Testing ten moments of two boson modes

The a are boson annihilation operators. Does any state have these means?
  (a) ⟨a₁†a₁⟩ = 1.62, ⟨a₂†a₂⟩ = 0.04, ⟨a₁†a₁³⟩ = 0.2, ⟨a₂†a₂³⟩ = 0, ⟨a₁†²a₁²⟩ = 0.64, ⟨a₂†²a₁²⟩ = −0.3, ⟨a₂†²a₂²⟩ = 0.3, ⟨a₁†a₁a₂²⟩ = −0.2, ⟨a₂†a₁²a₂⟩ = 0.4, ⟨a₁†a₂†a₁a₂⟩ = 0.24
  (b) ⟨a₁†a₁⟩ = 1.52, ⟨a₂†a₂⟩ = 0.08, ⟨a₁†a₁³⟩ = 0, ⟨a₂†a₂³⟩ = 0.1, ⟨a₁†²a₁²⟩ = 1.14, ⟨a₂†²a₁²⟩ = −0.2, ⟨a₂†²a₂²⟩ = 0.1, ⟨a₁†a₁a₂²⟩ = −0.3, ⟨a₂†a₁²a₂⟩ = 0, ⟨a₁†a₂†a₁a₂⟩ = 0.24
  (c) ⟨a₁†a₁⟩ = 1.02, ⟨a₂†a₂⟩ = 0.16, ⟨a₁†a₁³⟩ = 0.1, ⟨a₂†a₂³⟩ = 0, ⟨a₁†²a₁²⟩ = 0.64, ⟨a₂†²a₁²⟩ = −0.32, ⟨a₂†²a₂²⟩ = 0.16, ⟨a₁†a₁a₂²⟩ = 0.1, ⟨a₂†a₁²a₂⟩ = −0.1, ⟨a₁†a₂†a₁a₂⟩ = 0.14
  (d) ⟨a₁†a₁⟩ = 0.94, ⟨a₂†a₂⟩ = 0.16, ⟨a₁†a₁³⟩ = 0, ⟨a₂†a₂³⟩ = 0, ⟨a₁†²a₁²⟩ = 0.64, ⟨a₂†²a₁²⟩ = −0.32, ⟨a₂†²a₂²⟩ = 0.16, ⟨a₁†a₁a₂²⟩ = 0.1, ⟨a₂†a₁²a₂⟩ = −0.2, ⟨a₁†a₂†a₁a₂⟩ = 0.04

(a) For A = x₁·a₁†a₁ + x₂·a₁² + x₃·a₂†a₂ + x₄·a₂² with real x, every state has ⟨A†A⟩ = xᵀMx ≥ 0. Here Mᵢⱼ is the real part of ⟨Oᵢ†Oⱼ⟩, for the operators O in A. The given means are real, so the adjoint of each operator has the same mean:
  M₁₁ = ⟨a₁†a₁⟩ + ⟨a₁†²a₁²⟩; M₁₂ = ⟨a₁†a₁³⟩; M₁₃ = ⟨a₁†a₂†a₁a₂⟩; M₁₄ = ⟨a₁†a₁a₂²⟩
  M₂₂ = ⟨a₁†²a₁²⟩; M₂₃ = ⟨a₂†a₁²a₂⟩; M₂₄ = ⟨a₂†²a₁²⟩
  M₃₃ = ⟨a₂†a₂⟩ + ⟨a₂†²a₂²⟩; M₃₄ = ⟨a₂†a₂³⟩
  M₄₄ = ⟨a₂†²a₂²⟩
With the given numbers, M = [[2.26, 0.2, 0.24, −0.2], [0.2, 0.64, 0.4, −0.3], [0.24, 0.4, 0.34, 0], [−0.2, −0.3, 0, 0.3]]. No principal 2 × 2 minor is negative. Completing squares,
  50xᵀMx = (5/3)(−2x₁ − 3x₂ + 3x₄)² + (1/17)(17x₂ + 20x₃)² + (1/957)(319x₁ + 36x₃)² − (42753/5423)x₃².

The squared forms are independent, so a negative coefficient makes xᵀMx negative for some x, and no state has these means. For example, A = a₁² + a₂² − a₂†a₂ demands ⟨a₂†a₂⟩ − 2⟨a₂†a₁²a₂⟩ + 2⟨a₂†²a₁²⟩ + ⟨a₁†²a₁²⟩ − 2⟨a₂†a₂³⟩ + 2⟨a₂†²a₂²⟩ ≥ 0, but 0.04 − 2·0.4 + 2·(−0.3) + 0.64 + 2·0.3 = −0.12.

(b) With the given numbers, M = [[2.66, 0, 0.24, −0.3], [0, 1.14, 0, −0.2], [0.24, 0, 0.18, 0.1], [−0.3, −0.2, 0.1, 0.1]]. Completing squares,
  50xᵀMx = (1/57)(57x₂ − 10x₄)² + (1/9)(12x₁ + 9x₃ + 5x₄)² + (5/2736)(−741x₁ + 16x₄)² − (14183/16)x₁².

No state has these means: A = a₁² + a₁†a₁ + 4a₂² − 2a₂†a₂ demands ⟨a₁†a₁⟩ + 4⟨a₂†a₂⟩ − 4⟨a₂†a₁²a₂⟩ + 8⟨a₂†²a₁²⟩ + 8⟨a₁†a₁a₂²⟩ − 4⟨a₁†a₂†a₁a₂⟩ + 2⟨a₁†a₁³⟩ + 2⟨a₁†²a₁²⟩ − 16⟨a₂†a₂³⟩ + 20⟨a₂†²a₂²⟩ ≥ 0, but 1.52 + 4·0.08 + 8·(−0.2) + 8·(−0.3) − 4·0.24 + 2·1.14 − 16·0.1 + 20·0.1 = −0.44.

(c) With the given numbers, M = [[1.66, 0.1, 0.14, 0.1], [0.1, 0.64, −0.1, −0.32], [0.14, −0.1, 0.32, 0], [0.1, −0.32, 0, 0.16]]. Completing squares,
  50xᵀMx = (1/8)(5x₁ − 16x₂ + 8x₄)² + (1/16)(7x₁ − 5x₂ + 16x₃)² + (1/19664)(1229x₁ + 275x₂)² − (53175/9832)x₂².

No state has these means: A = 2a₁² + 4a₂² + a₂†a₂ demands ⟨a₂†a₂⟩ + 4⟨a₂†a₁²a₂⟩ + 16⟨a₂†²a₁²⟩ + 4⟨a₁†²a₁²⟩ + 8⟨a₂†a₂³⟩ + 17⟨a₂†²a₂²⟩ ≥ 0, but 0.16 + 4·(−0.1) + 16·(−0.32) + 4·0.64 + 17·0.16 = −0.08.

(d) With the given numbers, M = [[1.58, 0, 0.04, 0.1], [0, 0.64, −0.2, −0.32], [0.04, −0.2, 0.32, 0], [0.1, −0.32, 0, 0.16]]. Completing squares,
  50xᵀMx = (1/4)(x₁ − 5x₂ + 8x₃)² + (1/8)(5x₁ − 16x₂ + 8x₄)² + (5/968)(121x₁ + 18x₂)² − (3835/484)x₂².

No state has these means: A = a₁² + 2a₂² + a₂†a₂ demands ⟨a₂†a₂⟩ + 2⟨a₂†a₁²a₂⟩ + 4⟨a₂†²a₁²⟩ + ⟨a₁†²a₁²⟩ + 4⟨a₂†a₂³⟩ + 5⟨a₂†²a₂²⟩ ≥ 0, but 0.16 + 2·(−0.2) + 4·(−0.32) + 0.64 + 5·0.16 = −0.08.